Is the ground state in a magnetic field rotationally symmetric?

(a) A particle in the plane has H = −∇² − BL + B²r²/4 + v, with L its angular momentum, B = 1 and v = r⁶ − 4r². Let E(m) be its lowest energy with L = m. Without a field the ground state has m = 0. Prove or refute that it still has.
(b) As in (a), with B = 2.
(c) As in (a), with B = 4.

Bounds are rounded outwards (lower ones down, upper ones up). Differences and percentages come from the rounded numbers as printed.

(a) For ψ = rᵐe^(imθ)f(r) with m ≥ 0, f is a radial function in 2m + 2 dimensions with V = v + B²r²/4 − mB, and E(−m) = E(m) + 2mB.

For m = 0, V = r⁶ − 15r²/4. Take ψ = (1 + 3r²)φ with φ = e^(−3r²/2), so that ψ′/φ = 3r − 9r³. Averaging over the normalized φ², ⟨rⁿ⁺²⟩/⟨rⁿ⟩ = (n + 2)/6, so ⟨r²⟩ = 1/3, ⟨r⁴⟩ = 2/9, ⟨r⁶⟩ = 2/9, ⟨r⁸⟩ = 8/27 and ⟨r¹⁰⟩ = 40/81. Then
  norm = ⟨9r⁴ + 6r² + 1⟩ = 2 + 2 + 1 = 5
  kinetic = ⟨81r⁶ − 54r⁴ + 9r²⟩ = 18 − 12 + 3 = 9
  potential = ⟨9r¹⁰ + 6r⁸ − 131r⁶/4 − 45r⁴/2 − 15r²/4⟩ = 40/9 + 16/9 − 131/18 − 5 − 5/4 = −263/36
and E(0) ≤ (9 − 263/36)/5 = 61/180 < 0.34.

For m = 1, V = r⁶ − 15r²/4 − 1. For real W(r), integrating ‖f′ + Wf‖² by parts gives H = A†A + U, with A = d/dr + W and U = V + div W − W², where div W = W′ + 3W/r (it is enough to treat f that vanish near r = 0). As A†A ≥ 0, E(1) ≥ inf U, and a number lies under U if the difference can be written with no negative term. With W = br³ + ar, U = (1 − b²)r⁶ − 2abr⁴ + (−a² + 6b − 15/4)r² + 4a − 1, and inf U is largest near a = 0.619 and b = 0.822. For W = 4r³/5 + 3r/5,
  div W = 24r²/5 + 12/5 and W² = 16r⁶/25 + 24r⁴/25 + 9r²/25
  U = 9r⁶/25 − 24r⁴/25 + 69r²/100 + 7/5
  U − 7/5 = 9r⁶/25 − 24r⁴/25 + 69r²/100 = (9/25)r²(r² − 4/3)² + r²/20 ≥ 0
so E(1) ≥ 7/5 = 1.4.

With the same W, each further unit of m adds 2W/r − B = 8r²/5 + 1/5 to U. So the bound holds for every m ≥ 1, and the claim is true here.

Uncertified, the levels for m = 0 to 2 are 0.197, 1.634 and 4.205. The proved E(1) − E(0) ≥ 1.4 − 0.34 = 1.06 is 74% of the numerical difference.

(b) For m = 0, V = r⁶ − 3r². Take ψ = (1 + 2r²)φ with φ = e^(−3r²/2), so that ψ′/φ = r − 6r³. Averaging over the normalized φ², ⟨rⁿ⁺²⟩/⟨rⁿ⟩ = (n + 2)/6, so ⟨r²⟩ = 1/3, ⟨r⁴⟩ = 2/9, ⟨r⁶⟩ = 2/9, ⟨r⁸⟩ = 8/27 and ⟨r¹⁰⟩ = 40/81. Then
  norm = ⟨4r⁴ + 4r² + 1⟩ = 8/9 + 4/3 + 1 = 29/9
  kinetic = ⟨36r⁶ − 12r⁴ + r²⟩ = 8 − 8/3 + 1/3 = 17/3
  potential = ⟨4r¹⁰ + 4r⁸ − 11r⁶ − 12r⁴ − 3r²⟩ = 160/81 + 32/27 − 22/9 − 8/3 − 1 = −239/81
and E(0) ≤ (17/3 − 239/81)/(29/9) = 220/261 < 0.843.

For m = 1, V = r⁶ − 3r² − 2. With W = br³ + ar, U = (1 − b²)r⁶ − 2abr⁴ + (−a² + 6b − 3)r² + 4a − 2, and inf U is largest near a = 0.812 and b = 0.768. For W = 4r³/5 + 4r/5,
  div W = 24r²/5 + 16/5 and W² = 16r⁶/25 + 32r⁴/25 + 16r²/25
  U = 9r⁶/25 − 32r⁴/25 + 29r²/25 + 6/5
  U − 6/5 = 9r⁶/25 − 32r⁴/25 + 29r²/25 = (9/25)r²(r² − 16/9)² + r²/45 ≥ 0
so E(1) ≥ 6/5 = 1.2.

For m = 2 take W = 2r:
  div W = 12 and W² = 4r²
  U = r⁶ − 7r² + 8
  U − 13/15 = r⁶ − 7r² + 107/15 = r²(r² − 3/2)² + 3(r² − 37/24)² + 1/320 ≥ 0
Each further unit of m adds 2W/r − B = 2 to U, so E(m) ≥ 13/15 > 0.866 for all m ≥ 2. The claim is true here.

Uncertified, the levels for m = 0 to 2 are 0.7559, 1.4335 and 3.1881. The proved E(1) − E(0) ≥ 1.2 − 0.843 = 0.357 is 53% of the numerical difference.

(c) For m = 1, V = r⁶ − 4. Take f = (1 + 4r²/3)φ with φ = e^(−5r²/3), so that f′/φ = −40r³/9 − 2r/3. Averaging over the normalized φ², ⟨rⁿ⁺²⟩/⟨rⁿ⟩ = 3(n + 4)/20, so ⟨r²⟩ = 3/5, ⟨r⁴⟩ = 27/50, ⟨r⁶⟩ = 81/125, ⟨r⁸⟩ = 243/250 and ⟨r¹⁰⟩ = 2187/1250. Then
  norm = ⟨16r⁴/9 + 8r²/3 + 1⟩ = 24/25 + 8/5 + 1 = 89/25
  kinetic = ⟨1600r⁶/81 + 160r⁴/27 + 4r²/9⟩ = 64/5 + 16/5 + 4/15 = 244/15
  potential = ⟨16r¹⁰/9 + 8r⁸/3 + r⁶ − 64r⁴/9 − 32r²/3 − 4⟩ = 1944/625 + 324/125 + 81/125 − 96/25 − 32/5 − 4 = −4931/625
and E(1) ≤ (244/15 − 4931/625)/(89/25) = 15707/6675 < 2.354.

For m = 0, V = r⁶. For real W(r), integrating ‖ψ′ + Wψ‖² by parts gives H = A†A + U, with A = d/dr + W and U = V + div W − W², where div W = W′ + W/r (it is enough to treat ψ that vanish near r = 0). As A†A ≥ 0, E(0) ≥ inf U, and a number lies under U if the difference can be written with no negative term. With W = br³ + ar, U = (1 − b²)r⁶ − 2abr⁴ + (4b − a²)r² + 2a, and inf U is largest near a = 1.24 and b = 0.577. For W = r³/2 + 5r/4,
  div W = 2r² + 5/2 and W² = r⁶/4 + 5r⁴/4 + 25r²/16
  U = 3r⁶/4 − 5r⁴/4 + 7r²/16 + 5/2
  U − 121/50 = 3r⁶/4 − 5r⁴/4 + 7r²/16 + 2/25 = (r² − 9/10)²(3r²/4 + 8/81) + r⁴/810 + 7r²/900 ≥ 0
so E(0) ≥ 121/50 = 2.42.

So the claim is false. Uncertified, the levels for m = 0 to 3 are 2.6094, 2.2985, 2.8220 and 4.0508. The proved E(0) − E(1) ≥ 2.42 − 2.354 = 0.066 is 21% of the numerical difference.